The quadrupole polarizability of a well with a hard wall, in three dimensions

One particle moves in the 3D continuum with H = −½∇² + V and V = 40r²/(1 − r²)² − 15/(1 − r²) for r < 1, with a hard wall at r = 1. The positive function ψ = (1 − r²)⁵ solves Hψ = Eψ with E = 0, and so is the ground state. For W = r² P₂(cos θ), bound α = 2⟨Wψ|(H − E)⁻¹|Wψ⟩/⟨ψ|ψ⟩ from both sides, using only averages in ψ. Bounds are rounded outwards. Widths are taken from the printed bounds; other table entries, intermediate steps and diagnostics use unrounded values.

As an exception, percentages come from the printed numbers.

The density ψ² has ⟨r²⟩ = 3/25, ⟨r⁴⟩ = 1/45 and ⟨r⁶⟩ = 7/1305. With u = rψ′/ψ, ⟨u²r²⟩ = 7/6, ⟨u²r⁴⟩ = 7/18 and ⟨u²r⁶⟩ = 77/522, and by parts ⟨2urᵏ⟩ = −(k + 3)⟨rᵏ⟩. The angular factor Y = P₂(cos θ) has mean square 1/5, and −r²∇²Y = 6Y.

For a trial response Fψ, the energy above E is ½⟨|∇F|²⟩, so Hylleraas's principle reads α ≥ ⟨4FW − |∇F|²⟩. With F = f(r)Y this is (1/5)⟨4fr² − f′² − 6f²/r²⟩. The best multiple of r² gives Kirkwood's α ≥ (1/5)×(2/45)²/(6/5) = 2/6075 ≈ 0.0003292. Adding r⁴ gives the matrix [6/5, 14/45; 14/45, 154/1305] and source v = (2/45, 14/1305), so f = 2r²/47 − r⁴/47 and α ≥ (1/5)×(34/20445) = 34/102225 ≈ 0.00033259.

From above, take any flow J that carries the induced charge, −∇·(ψ²J) = 2ψ²W. Then ⟨4FW − |∇F|²⟩ = ⟨|J|² − |J − ∇F|²⟩, so α ≤ ⟨|J|²⟩ (Thomson's principle), with no need for a gap. For J = aY r̂ + br∇Y, any a(r) fixes 6b = 2r³ + ra′ + (2 + 2u)a, and α ≤ (1/5)⟨a² + 6b²⟩. A purely angular flow gives α ≤ (2/15)⟨r⁶⟩ = 14/19575 ≈ 0.0007152. For a = cr, the bound is (1/30)[28/1305 − 2×(8/45)c + Bc²], with B = 4×(7/6) − 15×(3/25) = 43/15. At c = 8/129 it is α ≤ 878/2525175 ≈ 0.0003477. Two terms have B = [43/15, 7/9; 7/9, 119/435] and the source 4v, so a = 4r/47 − 4r³/47 and α ≤ 34/102225 ≈ 0.00033260.

With n terms on each side (powers 2, 4, 6, 8, … in f, and one lower in a):
n | ms | α ≥ | α ≤ | width/α
1 | 0.8 | 0.000329 | 0.000348 | 5.7%
2 | 2 | 34/102225 | 34/102225 | 0

The bounds meet, so J = ∇F and α is exact. Kirkwood's value, 2/6075, is 1.0% too low. Read backwards with the last row, Unsöld's α ≤ 2⟨W²⟩/Δ limits the gap Δ from E to this channel's spectrum to at most 26.73.